Positive kernels for the spin-3/2 chain with XX couplings 1/r³

Each site n ∈ ℤ has a spin Sₙ of length 3/2 (ħ = 1), and

H = Σₙ Σᵣ J(r) (SˣₙSˣₙ₊ᵣ + SʸₙSʸₙ₊ᵣ),

with J(r) = 1/r³ for every r ≥ 1. Bound the ground-state energy per site, e, with no cut-off on the range.

Bounds are rounded outwards (lower ones down, upper ones up), and each term of a lower bound is rounded down. Gaps and percentages come from the printed numbers.

For a block of ℓ adjacent spins with total spin T, let Q(ℓ) = (Tˣ)² + (Tʸ)² ≥ 0. Summed over positions, it holds each pair at distance r < ℓ with weight 2(ℓ − r), and each [(Sˣₙ)² + (Sʸₙ)²] with weight ℓ. Since J = 1, 1/8, 1/27, 1/64, 1/125, 1/216, … is convex, the numbers a(ℓ) = [J(ℓ − 1) − 2J(ℓ) + J(ℓ + 1)]/2 are positive: a(4) ≈ 0.00689, a(5) ≈ 0.00213, a(6) ≈ 0.000828, a(7) ≈ 0.000376, …. Per site, the sum of a(ℓ)Q(ℓ) over ℓ ≥ 4 is ½G(0) [(Sˣₙ)² + (Sʸₙ)²] + Σᵣ G(r) [SˣₙSˣₙ₊ᵣ + SʸₙSʸₙ₊ᵣ], where G equals J for r ≥ 3 and continues inwards along a straight line, G(2) = 101/1728, G(1) = 23/288 and G(0) = 175/1728. G is called a positive kernel because this operator is nonnegative. Odd blocks have half-integer spin and Q ≥ 1/2, so it is even at least (1/2)[a(5) + a(7) + …] ≥ 0.0013.

Taking that operator out of H leaves J − G = 265/288 at r = 1 and 115/1728 at r = 2, and the self-energy −(175/3456) [(Sˣₙ)² + (Sʸₙ)²]. This is the sum of the translates of

K = (265/576) (Sˣ₁Sˣ₂ + Sʸ₁Sʸ₂ + Sˣ₂Sˣ₃ + Sʸ₂Sʸ₃) + (115/1728) (Sˣ₁Sˣ₃ + Sʸ₁Sʸ₃) − (175/10368) [(Sˣ₁)² + (Sʸ₁)² + (Sˣ₂)² + (Sʸ₂)² + (Sˣ₃)² + (Sʸ₃)²],

and so at least K's lowest level per site. The sectors of K begin at −2.33803 for total Sᶻ = ±½ (12 states), −2.155 for ±3/2 (10), −1.730 for ±5/2 (6), −1.037 for ±7/2 (3) and −175/2304 ≈ −0.076 for ±9/2 (1). So e ≥ −2.3381 + 0.0013 = −2.3368.

A matrix-product state of bond dimension 24, with blocks of over 49 spins bounded piecewise by Cauchy–Schwarz, gives e ≤ −2.202. It has ⟨Q(4)⟩ = 2.18, ⟨Q(5)⟩ = 4.41, ⟨Q(6)⟩ = 3.06, ⟨Q(7)⟩ = 5.17 and ⟨Q(12)⟩ = 5.58. Its Σ a(ℓ)[⟨Q(ℓ)⟩ − min Q(ℓ)] over 4 ≤ ℓ ≤ 49 is 0.030, which is 22% of the gap from −2.202 down to −2.3368.

Using only blocks with ℓ ≥ 6 gives G(0), …, G(4) ≈ 0.0249, 0.0215, 0.0181, 0.0147, 0.01137, so J − G ≈ 0.9785, 0.1069, 0.0223, 0.0043. Sharing each remaining term unevenly among its copies on five spins gives

K = 0.18 (Sˣ₁Sˣ₂ + Sʸ₁Sʸ₂) + 0.3 (Sˣ₂Sˣ₃ + Sʸ₂Sʸ₃) + 0.3185 (Sˣ₃Sˣ₄ + Sʸ₃Sʸ₄) + 0.18 (Sˣ₄Sˣ₅ + Sʸ₄Sʸ₅) + 0.06 (Sˣ₁Sˣ₃ + Sʸ₁Sʸ₃) − 0.0131 (Sˣ₂Sˣ₄ + Sʸ₂Sʸ₄) + 0.06 (Sˣ₃Sˣ₅ + Sʸ₃Sʸ₅) + 0.01115 (Sˣ₁Sˣ₄ + Sʸ₁Sʸ₄) + 0.01115 (Sˣ₂Sˣ₅ + Sʸ₂Sʸ₅) + 0.0043 (Sˣ₁Sˣ₅ + Sʸ₁Sʸ₅) + 0.04 [(Sˣ₁)² + (Sʸ₁)²] − 0.06 [(Sˣ₂)² + (Sʸ₂)²] + 0.0276 [(Sˣ₃)² + (Sʸ₃)²] − 0.06 [(Sˣ₄)² + (Sʸ₄)²] + 0.04 [(Sˣ₅)² + (Sʸ₅)²].

The lowest sectors of K begin at −2.2459 for total Sᶻ = ±½, −2.219 for ±3/2, −2.150 for ±5/2 and −1.999 for ±7/2. So e ≥ −2.2459 + 0.0002 (odd blocks) − 0.0004 (rounding of the couplings) = −2.2461.

Below, couplings that fit in a cluster are bounded by minimizing over density matrices with equal left and right marginals. The longer ones are each set to their least value, about −2.803 J(r), or absorbed in a kernel that equals J at those distances. It is the straight line, or an optimized one that may hold any squares of weighted sums of 25 adjacent spins and reweight the odd blocks. A gap is the distance to −2.202 as a fraction of |e| ≈ 2.202.

spins | ΣJ beyond the cluster | bond by bond | gap | straight line | gap | optimized | gap | its time
3 | 0.077 | −2.445 | 11% | −2.325 | 5.6% | −2.312 | 5.0% | 0.1 s
4 | 0.040 | −2.409 | 9.4% | −2.283 | 3.7% | −2.277 | 3.4% | 0.4 s
5 | 0.024 | −2.294 | 4.2% | −2.245 | 2.0% | −2.242 | 1.8% | 23 s

Altogether −2.242 ≤ e ≤ −2.202. The lower bound comes from the table's optimized entry for five spins, by a separate certificate that is not printed. On five spins the optimized kernel leaves a gap of 0.040, 2.3 times smaller than the 0.092 from bounding far bonds one by one. The kernels there, and the uncertified means of SˣₙSˣₙ₊ᵣ + SʸₙSʸₙ₊ᵣ, are:

r | J | straight-line G | optimized G | mean with the optimized G | in the trial state
0 | – | 0.0249 | 0.0146 | – | –
1 | 1.0 | 0.0215 | 0.0098 | −2.457 | −2.412
2 | 0.13 | 0.0181 | 0.0071 | 2.213 | 2.102
3 | 0.037 | 0.0147 | 0.0062 | −2.200 | −1.961
4 | 0.016 | 0.0114 | 0.0067 | 2.366 | 1.864